The hyperfine ground state of an organic triplet with 12 nuclei

A spin 1, S₁, has H = Σ A S₁·I (model values, MHz) with 4 × ¹³C (I = 1/2, A = 40), 2 × ¹³C (I = 1/2, A = 30), 2 × ¹³C (I = 1/2, A = 1), 2 × ¹³C (I = 1/2, A = −8) and 2 × ¹H (I = 1/2, A = −15). Bound the lowest energy E₀.

Bounds are rounded outwards (lower ones down, upper ones up), term by term in the sums for δ. Errors come from the printed bounds.

E₀ is at least the sum of the minima of H's parts, and for spins a ≤ b a dot product lies between −a(b+1) and ab. Nucleus by nucleus, E₀ ≥ −4×40×(1/2)×(1 + 1) − 2×30×(1/2)×(1 + 1) − 2×1×(1/2)×(1 + 1) − 2×8×1×(1/2) − 2×15×1×(1/2) = −245.

Call the groups' total spins S₂ to S₆. A star of bonds has no sign problem, so by Perron–Frobenius the ground state has each at its largest size, K = 4×1/2 = 2 for S₂, 2×1/2 = 1 for S₃, 2×1/2 = 1 for S₄, 2×1/2 = 1 for S₅ and 2×1/2 = 1 for S₆. Lieb–Mattis gives its total spin, S = |2 + 1 + 1 − 1 − 1 − 1| = 1. The collinear state gives E₀ ≤ −1×(40×2 + 30×1 + 1×1 + 8×1 + 15×1) = −134, and group by group E₀ ≥ −40×1×(2 + 1) − 30×1×(1 + 1) − 1×1×(1 + 1) − 8×1×1 − 15×1×1 = −205.

Slice the couplings into nested layers, each with one coupling to a sum of spins S(…):
  10 S₁·S₂ ≥ −10×1×(2 + 1) = −30
  29 S₁·S(2,3) ≥ −29×1×(3 + 1) = −116
  S₁·S(2,3,4) ≥ −1×1×(4 + 1) = −5
  −8 S₁·S₅ ≥ −8×1×1 = −8
  −15 S₁·S₆ ≥ −15×1×1 = −15
So E₀ ≥ −174.

The negative couplings give at least −23, and the positive ones can be treated better. Split S₁ into 2 spins 1/2, and minimize each alone. For spin 1/2 and A > 0 the ground state has every group up and the central spin down, mixed with single flip-flops. Its energy is −ΣAK/2 − δ, where the secular equation reads δ = Σ A²K/(2ΣAK + 2δ − A). Here 2ΣAK = 222 and A²K = 40²×2 = 3200, 30²×1 = 900, 1²×1 = 1. The right side falls with δ, so upper and lower bounds alternate, starting from half the largest A:
  δ ≤ 20 gives δ ≥ 3200/222 + 900/232 + 1/261 ≥ 14.41 + 3.87 + 0.003 = 18.283
  δ ≥ 18.283 gives δ ≤ 3200/218.566 + 900/228.566 + 1/257.566 ≤ 14.65 + 3.94 + 0.004 = 18.594
  δ ≤ 18.594 gives δ ≥ 3200/219.188 + 900/229.188 + 1/258.188 ≥ 14.599 + 3.926 + 0.003 = 18.528
  δ ≥ 18.528 gives δ ≤ 3200/219.056 + 900/229.056 + 1/258.056 ≤ 14.609 + 3.93 + 0.004 = 18.543
So E₀ ≥ −23 − 2×(222/4 + 18.543) = −171.086.

From above, couple spins of sizes a and b to c (a ⊗ b → c), step by step. In a coupled state Sᵢ acts as gᵢS(X) (projection theorem), with g = 1 at first. Joining X to Y adds the energy G times the product S(X)·S(Y), where G = Σ A gᵢgⱼ over the bonds between them:
  Align S(1,5,6) to 3: g = 1/3, inner bonds −8×1 − 15×1 = −23.
  Align S(2,3) to 3: g = 1/3 for spin 1 and 2/3 for spin 2.
  S(1,5,6) with S(2,3), 3 ⊗ 3 → 0: product (0 − 12 − 12)/2 = −12, G = 40×(1/3)×(2/3) + 30×(1/3)×(1/3) = 110/9, energy −440/3.
So E₀ ≤ −23 − 440/3 = −509/3, with S = 1 carried by S₄.

Diagonalizing 186 states certifies −170.30 ≤ E₀ ≤ −170.29 MHz. Measured from the upper end, and relative to the 36.29 that it gains below the collinear state, the errors are 206% for nuclei, 95.6% for groups, 10% for layers, 2.2% for δ and 1.7% for the coupled state. At total Sᶻ = 1, ⟨Sᶻ⟩ ≈ −0.178 for S₁, 0.429 for S₂, 0.228 for S₃, 0.971 for S₄, −0.238 for S₅ and −0.212 for S₆.